Sums of squares for a spin-½ chain with YXY and Z terms

Each site n ∈ ℤ has a spin ½, with Pauli matrices Xₙ, Yₙ, Zₙ, and

H = Σₙ [YₙXₙ₊₁Yₙ₊₂ − 0.5 Zₙ].

Bound the ground-state energy per site, e, by writing H as a constant plus squares.

Bounds are rounded outwards (lower ones down, upper ones up), but values after ≈ are rounded to the nearest. Gaps come from the printed numbers.

Term by term, e ≥ −1.5. Anticommuting terms do better: (Y₁X₂Y₃ − 0.5Z₁)² = 1.25, so e ≥ −√1.25 ≥ −1.119.

A square A†A has a nonnegative mean, and a Pauli string's lies in [−1, 1]. Write ≃ for equality once summed over translates.
A = 7Z₁X₂ − 2X₁X₃ − 8iX₁Y₃ + 2Y₁Y₃ has A†A = 121 − 32Z₁ − 32Z₃ + 8Z₁Z₃ + 112Y₁X₂Y₃ ≃ 121 − 64Z₁ + 8Z₁Z₃ + 112Y₁X₂Y₃.
B = 2 − Z₁Z₃ + 2Y₂X₃Y₄ has B†B = 9 − 4Z₁Z₃ + 8Y₂X₃Y₄ ≃ 9 − 4Z₁Z₃ + 8Y₁X₂Y₃.
The summand of H is then ≃ (1/128) A†A + (1/64) B†B − 139/128, so e ≥ −139/128 ≈ −1.0859.

A better choice:
C = 5 − Z₂ − Z₃ − iX₁X₂Y₃ + 5Y₁X₂Y₃ has C†C = 53 − 10Z₁ − 10Z₂ − 10Z₃ + 2Z₂Z₃ + 2X₁X₂X₃ − 2X₁Y₂Y₃ + 50Y₁X₂Y₃ ≃ 53 − 30Z₁ + 2Z₁Z₂ + 2X₁X₂X₃ − 2X₁Y₂Y₃ + 50Y₁X₂Y₃.
D = 3 + Z₂ − 11Z₃ + iX₁X₂Y₃ + 2iX₁Y₂X₃ − 10iY₂Y₃Y₄ has D†D = 236 + 6Z₂ − 66Z₃ − 18Z₂Z₃ − 18X₁X₂X₃ + 42X₁Y₂Y₃ − 20X₂Y₃Y₄ + 220Y₂X₃Y₄ ≃ 236 − 60Z₁ − 18Z₁Z₂ − 18X₁X₂X₃ + 22X₁Y₂Y₃ + 220Y₁X₂Y₃.
The summand of H is then ≃ (1/72) C†C + (1/720) D†D − 383/360 − (1/360) Z₁Z₂ − (1/360) X₁X₂X₃ − (1/360) X₁Y₂Y₃, so e ≥ −383/360 − 1/360 − 1/360 − 1/360 = −193/180 ≈ −1.0722.

Matrix-product states of bond dimension χ give e ≤ −0.663 (χ = 2), −1.0419 (χ = 4), −1.042901 (χ = 8) and −1.042923 (χ = 16 to 32). From its unrounded means, the best has ⟨C†C⟩ = 0.164 and ⟨D†D⟩ = 13.5. With their weights these contribute 0.0023 + 0.0188 = 0.0211 to its excess of about 0.0293 over −193/180, and the leftover strings the rest. The best product state found has −0.594258, which puts the correlation energy at about 0.448665. Gaps to −1.042923 below are fractions of that.

A semidefinite program finds the best squares built from all strings, of limited length, in a window of sites, with leftover terms of H bounded by their size:

most factors | most sites spanned | window | strings | e ≥ | gap | time
1 | 1 | 4 | 13 | −1.5 | 102% | 0.02 s
1 | 1 | 12 | 37 | −1.5 | 102% | 0.02 s
2 | 2 | 4 | 40 | −1.058 | 3.4% | 0.02 s
2 | 2 | 10 | 112 | −1.0481 | 1.2% | 0.07 s
2 | 3 | 6 | 100 | −1.0465 | 0.80% | 0.05 s
3 | 3 | 4 | 112 | −1.0517 | 2.0% | 0.04 s
3 | 3 | 6 | 208 | −1.0465 | 0.80% | 0.2 s
2 | 3 | 10 | 184 | −1.04382 | 0.20% | 0.2 s
3 | 3 | 8 | 304 | −1.04323 | 0.068% | 0.8 s
3 | 3 | 12 | 496 | −1.042988 | 0.014% | 4 s
3 | 4 | 6 | 397 | −1.0465 | 0.80% | 0.4 s
4 | 4 | 6 | 640 | −1.0465 | 0.80% | 2 s

So −1.042988 ≤ e ≤ −1.042923. The lower bound comes from the row (3, 3, 12), by a separate certificate that is not printed. The row (2, 3, 10) falls from −1.04382 to −1.0442 when the squares may not use Yₙ anywhere, −1.0441 without YₙYₙ₊₁, −1.0440 without YₙZₙ₊₁, −1.0440 without ZₙYₙ₊₁, −1.0440 without XₙYₙ₊₁, −1.0440 without YₙXₙ₊₁, −1.0440 without Xₙ and −1.04388 without YₙYₙ₊₂. Other strings, which it uses no more than these, were not tested.

uncertified mean | best row's optimum | trial state
YₙXₙ₊₁Yₙ₊₂ | −0.954 | −0.954
Zₙ | 0.178 | 0.177
ZₙZₙ₊₁ | 0.063 | 0.061
XₙXₙ₊₁Xₙ₊₂ | 0.010 | 0.008
XₙYₙ₊₁Yₙ₊₂ | −0.031 | −0.029